Building the Kantorovich potential of four electrons on 10 sites of a triangular lattice

A finite lattice model has four electrons, at most one per site. Along two unit vectors at 60°, the sites are A (1,0), B (2,0), C (4,0), D (1,1), E (2,1), F (3,1), G (4,1), H (0,2), J (1,2), K (2,2):

  A B   C
   D E F G
  H J K

The softened Coulomb pair energy 240/(r + 1) is rounded to w = 120, 88, 80, 66, 60, 54, 52 at squared distances r² = 1, 3, 4, 7, 9, 12, 13. The mean occupations are ρ = A 0.2, B 0.25, C 0.5, D 0.25, E 0.5, F 0.95, G 0.45, H 0.2, J 0.25, K 0.45. A plan is a mixture of configurations (lists of occupied sites) with these means, and V is the least mean repulsion of any plan. No quantum state with these occupations has less.

The pair energies are
    B  C   D   E   F   G   H   J   K
A 120 60 120  88  66  52  88  80  66
B     80 120 120  88  66  80  88  80
C         66  88 120 120  54  66  80
D            120  80  60 120 120  88
E                120  80  88 120 120
F                    120  66  88 120
G                         52  66  88
H                            120  80
J                                120

Given any potential u on the sites, call a configuration's repulsion minus its sum of u its net energy. If c is the lowest of the 210 net energies, averaging gives V ≥ c + Σ u_i ρ_i. Start from the Fermi–Amaldi potential, 3/4 of Σ_{j≠i} w_ij ρ_j, rounded: u = A 216, B 256, C 243, D 258, E 280, F 239, G 242, H 218, J 264, K 266. The lowest is BGHK, with c = 446 − 256 − 242 − 218 − 266 = −536, so V ≥ −536 + 998.45 = 462.45.

If every lowest configuration has at most k electrons in a set S, but ρ(S) > k, raising u on S by δ gains δ(ρ(S) − k), until a fuller configuration ties. Each step scans many sets for an S with a large gain. It lists the configurations that are lowest, then one that ties with them soonest and its present net energy.
1. S = F has ρ = 0.95 but gets none from BGHK. AFGJ has 1 there, at 472 − 216 − 239 − 242 − 264 = −489, so δ = 47. Now u = (216, 256, 243, 258, 280, 286, 242, 218, 264, 266), c = −536, V ≥ 507.1.
2. S = CEFGK has ρ = 2.85 but gets 2 from AFGJ, BGHK. AEGK has 3 there, at 494 − 216 − 280 − 242 − 266 = −510, so δ = 26. Now u = (216, 256, 269, 258, 306, 312, 268, 218, 264, 292), c = −588, V ≥ 529.2.
3. S = DEF has ρ = 1.7 but gets at most 1 from AEGK, AFGJ, BGHK. EFGH has 2 there, at 526 − 306 − 312 − 268 − 218 = −578, so δ = 10. Now u = (216, 256, 269, 268, 316, 322, 268, 218, 264, 292), c = −598, V ≥ 536.2.
4. S = EFJK has ρ = 2.15 but gets 2 from AEGK, AFGJ, EFGH. EFGJ has 3 there, at 594 − 316 − 322 − 268 − 264 = −576, so δ = 22. Now u = (216, 256, 269, 268, 338, 344, 268, 218, 286, 314), c = −642, V ≥ 539.5.
5. S = ABCEFHJK has ρ = 3.3 but gets 3 from AEGK, AFGJ, EFGH, EFGJ. ACEK has 4 there, at 502 − 216 − 269 − 338 − 314 = −635, so δ = 7. Now u = (223, 263, 276, 268, 345, 351, 268, 225, 293, 321), c = −663, V ≥ 541.6.
6. S = BCEFGK has ρ = 3.1 but gets at most 3 from ACEK, ACFJ, AEGK, AFGJ, CEFJ, EFGH, EFGJ. CEFK has 4 there, at 648 − 276 − 345 − 351 − 321 = −645, so δ = 18. Now u = (223, 281, 294, 268, 363, 369, 286, 225, 293, 339), c = −717, V ≥ 543.4.
7. S = ABF has ρ = 1.4 but gets 1 from ACEK, AEGK, CEFJ, CEFK, EFGH, EFGJ. AEFG has 2 there, at 526 − 223 − 363 − 369 − 286 = −715, so δ = 2. Now u = (225, 283, 294, 268, 363, 371, 286, 225, 293, 339), c = −719, V ≥ 544.2.
8. S = ABDHJ has ρ = 1.15 but gets at most 1 from ACEK, AEFG, AEGK, BCFK, CEFJ, CEFK, EFGH, EFGJ. BFGJ has 2 there, at 516 − 283 − 371 − 286 − 293 = −717, so δ = 2. Now u = (227, 285, 294, 270, 363, 371, 286, 227, 295, 339), c = −721, V ≥ 544.5.
9. S = ADFHJK has ρ = 2.3 but gets 2 from ACEK, AEFG, AEGK, BCFK, BFGJ, CEFJ, EFGH, EFGJ. AEFK has 3 there, at 580 − 227 − 363 − 371 − 339 = −720, so δ = 1. Now u = (228, 285, 294, 271, 363, 372, 286, 228, 296, 340), c = −723, V ≥ 544.8.

The lowest configurations can now be mixed into ρ, and such a plan attains the bound:
probability | configuration | repulsion | sum of u
0.25 | CDFK | 66 + 120 + 80 + 80 + 88 + 120 = 554 | 1277
0.2 | EFGH | 120 + 80 + 88 + 120 + 66 + 52 = 526 | 1249
0.15 | BFGJ | 88 + 66 + 88 + 120 + 88 + 66 = 516 | 1239
0.1 | AEFG | 88 + 66 + 52 + 120 + 80 + 120 = 526 | 1249
0.1 | BCFK | 80 + 88 + 80 + 120 + 80 + 120 = 568 | 1291
0.1 | CEFJ | 88 + 120 + 66 + 120 + 120 + 88 = 602 | 1325
0.05 | ACEK | 60 + 88 + 66 + 88 + 80 + 120 = 502 | 1225
0.05 | AEFK | 88 + 66 + 66 + 120 + 120 + 120 = 580 | 1303
Hence V = 0.25·554 + 0.2·526 + 0.15·516 + 0.1·526 + 0.1·568 + 0.1·602 + 0.05·502 + 0.05·580 = 544.8, which is 120.52 below the mean field, Σ_{i<j} w_ij ρ_i ρ_j = 665.32. Relative to that 120.52, the gap was 68% initially, 13% after step 2, 2.7% after step 5, 0.50% after step 7 and 0.25% after step 8.

Other starting points would have given:
trial potential | u, rounded | lowest | V ≥ | gap
zero | 0, 0, 0, 0, 0, 0, 0, 0, 0, 0 | ACGH, AGHK | 426 | 98.6%
the Hartree potential Σ_{j≠i} w_ij ρ_j | 287, 341, 324, 344, 373, 318, 322, 291, 352, 355 | BGHK | 467.1 | 64%
the potential of ρ less the one unit of charge nearest the site (its own first) | 201, 251, 264, 254, 313, 312, 256, 204, 262, 289 | ACEK, AEGK, BFGJ, CDFK | 537.9 | 5.7%